Exactly solvable pieces for the SU(4) Heisenberg model on the octahedral lattice

SU(4) spins, each with four colours, sit on the infinite octahedral lattice (corner-sharing octahedra, as the anions of a cubic perovskite). Its 3D cell has three sites (A1 to A3), and A2(−1,0,0) is A2 shifted by (−1,0,0) cells. Each cell's twelve bonds are equivalent, with J = 1: A1–A2, A1–A2(−1,0,0), A1–A2(0,0,1), A1–A2(−1,0,1), A1–A3, A1–A3(−1,0,0), A1–A3(0,1,0), A1–A3(−1,1,0), A2–A3, A2–A3(0,1,0), A2–A3(0,0,−1), A2–A3(0,1,−1).
H = Σ J Pᵢⱼ counts each bond once, and Pᵢⱼ swaps two sites' colours. Bound the ground-state energy per site, e.

Decimal bounds are rounded outwards (lower ones down, upper ones up). Gaps and percentages come from the printed numbers.

Let p be the mean of ⟨P⟩ over the bonds. There are 4 bonds per site, so e = 4p. An operator inequality on a small piece, averaged over its symmetry copies, constrains p in any state. Minimizing e under such constraints gives a lower bound. A piece's sites are numbered as listed. The sum C of all swaps within a set equals Σ (column − row) over the boxes of its Young diagram, which has at most four rows, and subsets' diagrams combine by the Littlewood–Richardson rule. Diagrams are given by row lengths, in the order of the C terms.

Single bonds allow −1 ≤ p ≤ 1, so e ≥ −4, with the optimum p = −1.

Stars.
(a) On the eight-arm star {A1, A2, A3, A2(−1,0,0), A2(0,0,1), A3(−1,0,0), A3(0,1,0), A2(−1,0,1), A3(−1,1,0)}, P₁₂+P₁₃+P₁₄+P₁₅+P₁₆+P₁₇+P₁₈+P₁₉ = C(1…9) − C(2…9) has minimum −3, at [3,3,2,1] [3,3,2] (C = −3, 0), [4,2,2,1] [4,2,2] (C = −1, 2), [4,3,1,1] [4,3,1] (C = 1, 4) and others, and next −2. Its eight bonds give 8p ≥ −3, which the last optimum's −8 violates.
By (a), e = (1/2)(8p) ≥ −3/2, now at p = −3/8.

Simplices gain nothing, as p = −3/8 still satisfies the one inequality kept for these pieces: 3p ≥ −3, from equal weights on the triangle {A1, A2, A3}.

Complete multipartite pieces.
(b) On the complete bipartite graph of 2 + 4 sites {A1, A1(1,0,0), A2, A3, A2(0,0,1), A3(0,1,0)}, P₁₃+P₁₄+P₁₅+P₁₆+P₂₃+P₂₄+P₂₅+P₂₆ = C(1…6) − C(3…6) − C(1,2) has minimum −4, at [2,2,1,1] [2,2] [1,1] (C = −5, 0, −1), [3,1³] [3,1] [1,1] (C = −3, 2, −1), [2,2,1,1] [2,1,1] [2] (C = −5, −2, 1) and others, and next −3. Its eight bonds give 8p ≥ −4, which the last optimum's −3 satisfies.
They gain nothing, as p = −3/8 still satisfies the one inequality kept for these pieces.

Pieces with weighted inner bonds.
(c) On the 9-site piece {A1, A2, A2(0,0,1), A3, A3(0,1,0), A2(−1,0,0), A2(−1,0,1), A3(−1,0,0), A3(−1,1,0)}, 2(P₁₂+P₁₃+P₁₄+P₁₅+P₁₆+P₁₇+P₁₈+P₁₉) + P₂₄+P₂₅+P₃₄+P₃₅+P₆₈+P₆₉+P₇₈+P₇₉ = 2C(1…9) − 2C(2…9) + C(6…9) − C(8,9) − C(6,7) + C(2…5) − C(4,5) − C(2,3) has minimum −10, at [3,2³] [3,2,2,1] [2,1,1] [2] [1,1] [1⁴] [1,1] [1,1] (C = −6, −4, −2, 1, −1, −6, −1, −1), [3,3,2,1] [3,3,2] [2,1,1] [2] [1,1] [2,1,1] [2] [1,1] (C = −3, 0, −2, 1, −1, −2, 1, −1), [4,2,2,1] [4,2,2] [2,1,1] [2] [1,1] [2,1,1] [2] [1,1] (C = −1, 2, −2, 1, −1, −2, 1, −1) and others, and next −8. Its 16 bonds, counted with their weights, give 24p ≥ −10, which the last optimum's −9 satisfies.
They gain nothing, as p = −3/8 still satisfies both inequalities kept for these pieces. The other is −3p ≥ −3, from weights 1 (2–3) and −2 (1–2, 1–3) on the triangle {A1, A2, A3}.

Trial states give upper bounds.
A group of n sites, antisymmetrized in n colours, has P = −1 inside. Between groups of n and m sites with s colours in common, ⟨P⟩ = s/(nm).
Colour {A1, A2(−1,0,0), A3(−1,0,0)} with 1,2,3, {A2, A1(0,0,−1), A3(0,0,−1)} with 2,3,4, {A3, A1(1,0,0), A2(0,0,1)} with 1,2,4 and {A1(0,1,0), A2(0,1,0), A3(0,1,0)} with 1,3,4, and repeat by (1,1,1), (1,1,−1) and (1,−1,1). Then p = (12 × (−1) + 36 × 2/9)/48 = −1/12, so e ≤ −1/3 < −0.3333.
Colour {A1, A2(−1,0,0), A3(−1,0,0), A3(−1,1,0)} with 1,2,3,4, {A2, A1(1,0,0), A2(0,0,1), A3(0,1,0)} with 1,2,3,4 and {A3, A1(0,−1,0), A2(0,−1,0), A1(1,−1,0)} with 1,2,3,4, and repeat by (1,1,1), (1,1,−1) and (1,−1,1). Then p = (15 × (−1) + 33 × 1/4)/48 = −9/64, so e ≤ −9/16 = −0.5625.
Random colours have e = 1, and the second state gains 25/16 on that.

Each row keeps the pieces above it, except in the last column. Gaps run from the exact fractions above to the −9/16 of the second state, relative to that gain.
pieces added | inequalities kept for these pieces (the strongest for each left side) | e ≥ | gap | e ≥ from these and single bonds
single bonds | 2 | −4.0000 | 220% | −4.0000
stars | 1 | −1.5000 | 60% | −1.5000
simplices | 1 | −1.5000 | 60% | −4.0000
complete multipartite pieces | 1 | −1.5000 | 60% | −2.0000
pieces with weighted inner bonds | 2 | −1.5000 | 60% | −1.6667
The last column also rests on:
  for complete multipartite pieces, e = (1/2)(8p) ≥ −2
  for pieces with weighted inner bonds, e = (1/6)(24p) ≥ −5/3

So −1.5000 ≤ e ≤ −0.5625.

With unweighted pieces alone, the bound depends on the number of colours as follows:
colours | inequalities that decide | e ≥
2 | 3p ≥ 0 (triangle) | 0
3 | 8p ≥ −2 (eight-arm star) | −1
4 | 8p ≥ −3 (eight-arm star) | −3/2
5 | 8p ≥ −4 (eight-arm star) | −2
6 | 8p ≥ −5 (eight-arm star) | −5/2
8 | 8p ≥ −7 (eight-arm star) | −7/2